Ground-state bootstrap of four capacitively coupled Josephson junctions

Superconducting islands 1, 2, 3 and 4 and the ground, 0, are joined by the junctions 1–0, 1–2, 1–4 and 3–4. A junction of the default area, 1, has capacitance C and Josephson energy 1, in units of e²/2C. A further capacitance C joins each of 1–0, 2–0, 3–0 and 4–0. H = 4nᵀc⁻¹n + V, where c is the capacitance matrix in units of C, nⱼ = −i ∂/∂φⱼ counts Cooper pairs, with no cut-off, and
  V = −cos φ₁ − cos(φ₁ − φ₄) − cos(φ₁ − φ₂) − cos(φ₃ − φ₄).
Bound the ground energy E₀ on both sides.

Bounds, including derived ones, are rounded outwards (lower ones down, upper ones up). Gaps and growth factors come from the printed numbers.

Here c = [4, −1, 0, −1; −1, 2, 0, 0; 0, 0, 2, −1; −1, 0, −1, 3], so the charging energy is (40n₁² + 40n₁n₂ + 16n₁n₃ + 32n₁n₄ + 72n₂² + 8n₂n₃ + 16n₂n₄ + 76n₃² + 56n₃n₄ + 56n₄²)/31. The ground state is invariant under (φ₁, φ₂, φ₃, φ₄) → (−φ₁, −φ₂, −φ₃, −φ₄). For an angle θ, write i[H, θ] = 2κm with [θ, m] = i, and V′ = i[m, V]. The stationarity of m sin tθ is the recursion 2κt⟨m cos tθ m⟩ = ⟨V′ sin tθ⟩ − ½κt³⟨cos tθ⟩. For instance, at t = 1:
  θ = φ₁: κ = 40/31, m = n₁ + 0.5n₂ + 0.2n₃ + 0.4n₄, V′ = sin φ₁ + 0.6 sin(φ₁ − φ₄) + 0.5 sin(φ₁ − φ₂) − 0.2 sin(φ₃ − φ₄)
    ⟨m cos θ m⟩ = (310 − 400⟨cos φ₁⟩ + 155⟨cos φ₂⟩ + 186⟨cos φ₄⟩ − 310⟨cos 2φ₁⟩ − 186⟨cos(2φ₁ − φ₄)⟩ − 155⟨cos(2φ₁ − φ₂)⟩ + 62⟨cos(φ₁ + φ₃ − φ₄)⟩ − 62⟨cos(φ₁ − φ₃ + φ₄)⟩)/1600
  θ = φ₁ − φ₄: κ = 64/31, m = 0.375n₁ + 0.1875n₂ − 0.3125n₃ − 0.625n₄, V′ = 0.375 sin φ₁ + sin(φ₁ − φ₄) + 0.1875 sin(φ₁ − φ₂) + 0.3125 sin(φ₃ − φ₄)
    ⟨m cos θ m⟩ = (496 + 186⟨cos φ₄⟩ − 1024⟨cos(φ₁ − φ₄)⟩ + 155⟨cos(φ₁ − φ₃)⟩ + 93⟨cos(φ₂ − φ₄)⟩ − 186⟨cos(2φ₁ − φ₄)⟩ − 496⟨cos(2φ₁ − 2φ₄)⟩ − 93⟨cos(2φ₁ − φ₂ − φ₄)⟩ − 155⟨cos(φ₁ + φ₃ − 2φ₄)⟩)/4096

For a real periodic F, H is the local energy ε = (H exp F)/exp F plus a positive form in the operators ∂ⱼ − ∂ⱼF. Take
  F = 0.4 cos φ₁ + 0.3 cos(φ₁ − φ₄) + 0.3 cos(φ₁ − φ₂) + 0.3 cos(φ₃ − φ₄)
  ∂₁F = −0.4 sin φ₁ − 0.3 sin(φ₁ − φ₄) − 0.3 sin(φ₁ − φ₂)
  ∂₂F = 0.3 sin(φ₁ − φ₂)
  ∂₃F = −0.3 sin(φ₃ − φ₄)
  ∂₄F = 0.3 sin(φ₁ − φ₄) + 0.3 sin(φ₃ − φ₄)
  ε = (−637 − 750 cos φ₁ − 120 cos φ₂ − 144 cos φ₄ + 160 cos 2φ₁ − 590 cos(φ₁ − φ₄) − 90 cos(φ₁ − φ₃) − 470 cos(φ₁ − φ₂) − 54 cos(φ₂ − φ₄) − 410 cos(φ₃ − φ₄) + 144 cos(2φ₁ − φ₄) + 120 cos(2φ₁ − φ₂) − 48 cos(φ₁ + φ₃ − φ₄) + 48 cos(φ₁ − φ₃ + φ₄) + 144 cos(2φ₁ − 2φ₄) + 54 cos(2φ₁ − φ₂ − φ₄) + 162 cos(2φ₁ − 2φ₂) + 90 cos(φ₁ + φ₃ − 2φ₄) − 18 cos(φ₁ − φ₂ + φ₃ − φ₄) + 18 cos(φ₁ − φ₂ − φ₃ + φ₄) + 171 cos(2φ₃ − 2φ₄))/1550
A sum of squares proves ε ≥ −1.68, so E₀ ≥ −1.68.

At level L, an operator O combines products of up to L of V's exponentials, and of up to L − 1 with one nⱼ. Every state has ⟨O†O⟩ ≥ 0, and the ground state is stationary and has ⟨O†[H, O]⟩ ≥ 0 too. The least and greatest ⟨H⟩ that they allow bound E₀, by exactly checked semidefinite duals. The gap is from the lower bound to the best trial energy, relative to the energy gained from V, −E₀ ≈ 0.956.

L | operators | lower, from ⟨O†O⟩ alone | lower | upper | gap | seconds
1 | 13 | −1.405 | −1.143 | none | 0.20 | 0.08
2 | 77 | −0.992 | −0.9631 | 0.762 | 0.0071 | 36

Trial states give E₀ ≤ −0.521 (a product state) and E₀ ≤ −0.9563 (all |nⱼ| ≤ 6). The bootstrap's upper bound can't pass about −0.45, the ground energy with n shifted by (0.5, 0.5, 0.5, 0), whose commutators are the same. With constraints left out at level 2:

restriction | lower | distance from the best trial energy grows by
no product of two exponentials | −1.010 | ×7.9
no new operator uses φ₁ | −1.024 | ×10
no new operator uses φ₁ − φ₄ | −1.014 | ×8.5

The constraints bound other means too. The last two columns are uncertified.

mean of | certified at level 2, with ⟨H⟩ ≤ the trial energy | an optimum of ⟨O†O⟩ ≥ 0 at level 1 | product state
cos φ₁ | [0.539, 0.610] | 0.63 | 0.67
cos(φ₁ − φ₂) | [0.355, 0.427] | 0.50 | 0.18
cos(φ₁ − φ₄) | [0.404, 0.482] | 0.54 | 0.26
cos(φ₃ − φ₄) | [0.341, 0.407] | 0.49 | 0.061

O = −sin φ₁ + 0.3 sin(φ₁ − φ₄) + 0.2 sin(φ₁ − φ₂) − 0.1 sin(φ₃ − φ₄) has zero mean, ⟨O[H, O]⟩ ≤ 0.73 and ⟨O²⟩ ≥ 0.422, so E₁ − E₀ ≤ 1.730 (diagonalization gives 1.279). Second-order perturbation theory gives −1.0489, which is provably too low. The harmonic approximation min V + ½Σω, with min V ≈ −4 and ω ≈ 1.086, 1.785, 2.347, 2.527, gives −0.1275, which is provably too high.